Two qubits with XY exchange, and two modes with anisotropic and transverse coupling

With Pauli matrices X, Y, Z and untruncated oscillators a and b, in units of a's quantum,
H = 0.5(Z₁ + Z₂) + X₁X₂ + Y₁Y₂ + a†a + 1.5b†b + [(0.5X₂ + 0.25iY₂)a† + h.c.] + 0.4X₁(b + b†).
Bound the ground energy E from below, by sums of squares and by constraints on the ground state's moments.

Bounds are rounded outwards (lower ones down, upper ones up). Gaps and percentages come from the printed numbers, unless stated otherwise.

H is real and commutes with Z₁Z₂(−1)^(a†a + b†b). A Ritz state with up to 6 quanta gives E ≤ −2.14715953, which is S ≈ 0.147 below the uncoupled level at −2.000. Dropping the squares A†A with A = 0.5X₂ + 0.25iY₂ + a and 1.5A†A with A = (4/15)X₁ + b leaves −503/1200 + 0.5Z₁ + 0.75Z₂ + X₁X₂ + Y₁Y₂, so E ≥ −2.4348, a gap of 2.0 S.

Any other squares A†A may be dropped too, if what remains acts on the qubits alone. Letting A combine a, a†, b, b† and qubit operators of the same symmetry gives −2.1560, closing 97% of that gap. Further terms in A, the best pair first, with the runners-up in brackets:
Y₁Y₂a and Y₁Y₂a†: −2.1499, 99% closed (in their place, the pair with Z₁Z₂a would reach about −2.1499 and that with Z₁Z₂b −2.1518).
Z₁Z₂b and Z₁Z₂b†: −2.1485, 99.5% closed (in their place, the pair with Y₁Y₂b would reach about −2.1487 and that with Z₁b −2.1491).

Pruned and rounded, such a certificate is H = R + Σ Qᵢⱼvᵢ†vⱼ, with Q positive semidefinite and given by its lower triangle:
v = (X₂, iY₂, X₁Z₂, iY₁Z₂, a, a†, b, Y₁Y₂a, Z₁Z₂b, Z₁Z₂b†),
Q = [0.564; −0.25, 0.514; −0.243, 0.5, 0.491; 0.5, −0.25, −0.25, 0.503; 0.337, 0.127, 0.117, 0.155, 0.935; 0.163, −0.123, −0.117, 0.155, 0, 0.064; 0, 0, 0, 0, 0, 0, 0.001; 0, 0, 0, 0, 0, 0, 0, 0.001; 0.095, 0.031, −0.029, 0.31, −0.033, −0.017, 0, 0, 1.477; 0.095, −0.031, −0.029, 0.09, 0.017, 0.033, 0, 0, 0, 0.022].
Expanding reproduces H's terms with oscillators, for example:
X₂a: 0.337 + 0.163 = 0.5
iY₂a: −0.127 − 0.123 = −0.25
X₁b: 0.31 + 0.09 = 0.4
a†a: 0.935 + 0.064 + 0.001 = 1
b†b: 0.001 + 1.477 + 0.022 = 1.5
iY₁b: 0.029 − 0.029 = 0
X₁Z₂a: 0.117 − 0.117 = 0
iY₁Z₂a: −0.155 + 0.155 = 0
Z₁X₂b: 0.031 − 0.031 = 0
iZ₁Y₂b: −0.095 + 0.095 = 0
What remains is R = −2.158, so E ≥ −2.158. This short version closes 96% of the first gap.

Allowing every A that is linear in the oscillators is the same as minimizing ⟨H⟩ over moments of degree 2 with all ⟨A†A⟩ ≥ 0, and gives −2.14728. An eigenstate also has ⟨[H, O]⟩ = 0, which that optimum violates. Of the most violated cases, these four gain most, with shares from unrounded bounds:
[H, X₁Z₂b] = −0.4Z₂ − 2iY₂b − 1.5X₁Z₂b + iY₁Z₂b + 0.5(X₁X₂ab − X₁X₂a†b) − i(X₁Y₂ab + X₁Y₂a†b) has the mean −0.0047. Imposed alone, it closes 4.8% of what is left.
[H, iY₁b] = −0.4Z₁ + X₁b − 1.5iY₁b − 2Z₁X₂b − 0.8(Z₁b² + Z₁b†b) has the mean −0.0047. Imposed alone, it closes 4.2% of what is left.
[H, Z₁X₂b] = −0.4iY₁X₂ − 2iY₁b − 1.5Z₁X₂b + iZ₁Y₂b − 0.5(Z₁Z₂ab − Z₁Z₂a†b) − 0.8i(Y₁X₂b² + Y₁X₂b†b) has the mean −0.0042. Imposed alone, it closes 3.9% of what is left.
[H, iY₂b] = −0.4iX₁Y₂ + X₂b − 1.5iY₂b − 2X₁Z₂b − Z₂ab − Z₂a†b has the mean −0.0042. Imposed alone, it closes 3.4% of what is left.
A ground state has ⟨O†[H, O]⟩ ≥ 0 as well, since O cannot lower its energy. The cases that limit the fourth moments are
O = a²: ⟨X₂a†²a + 0.5iY₂a†²a + 2a†²a²⟩ ≤ 0.
O = ab: ⟨0.4X₁a†b†a + 0.5X₂a†b†b + 0.25iY₂a†b†b + 2.5a†b†ab⟩ ≤ 0.
O = b²: ⟨0.8X₁b†²b + 3b†²b²⟩ ≤ 0.

In the table O runs over the products whose commutator fits the degree, and ⟨Oᵢ†[H, Oⱼ]⟩ is a positive matrix.
constraints | moments | lower bound | gap/S | time
degree 2: squares | 65 | −2.14728 | 8.2e-4 | 20 ms
and [H, O] | 65 | −2.147208 | 3.3e-4 | 20 ms
and O†[H, O] | 65 | −2.147191 | 2.1e-4 | 50 ms
degree 4: squares alone | 291 | −2.14728 | 8.2e-4 | 0.2 s
and O†[H, O] for O = a², ab, b² | 291 | −2.14715972 | 1.3e-6 | 0.2 s
and [H, O] | 291 | −2.14715959 | 4.1e-7 | 0.3 s
and O†[H, O] | 291 | −2.14715956* | 2.0e-7 | 1 s
*Proved, but the solver was too inaccurate to tell whether these constraints give more.
Squares of degree 4 alone gain nothing, as their quartic terms cannot cancel. The solver's residuals are bounded with the ground state's ‖aᵏψ‖ ≤ 0.75ᵏ and ‖bᵏψ‖ ≤ (4/15)ᵏ, which follow from taking those powers for O. Maximizing ⟨H⟩ under the last row's constraints gives E ≤ −2.1471595 with no trial state.

With ⟨H⟩ held below the Ritz bound, the sixth row encloses these moments of the equal mixture of ground states:
moment | first row's optimum (uncertified) | proved
⟨Z₁⟩ | 0.025 | [0.0255, 0.0256]
⟨Z₂⟩ | −0.036 | [−0.0361, −0.0360]
⟨X₁X₂⟩ | −0.995 | [−0.9947, −0.9946]
⟨Y₁Y₂⟩ | −0.905 | [−0.9052, −0.9050]
⟨X₂a⟩ | −0.192 | [−0.1921, −0.1920]
⟨iY₂a⟩ | 0.024 | [0.0242, 0.0243]
⟨X₁b⟩ | −0.146 | [−0.1452, −0.1451]
⟨a²⟩ | 0.090 | [0.0899, 0.0900]
⟨a†a⟩ | 0.042 | [0.0415, 0.0416]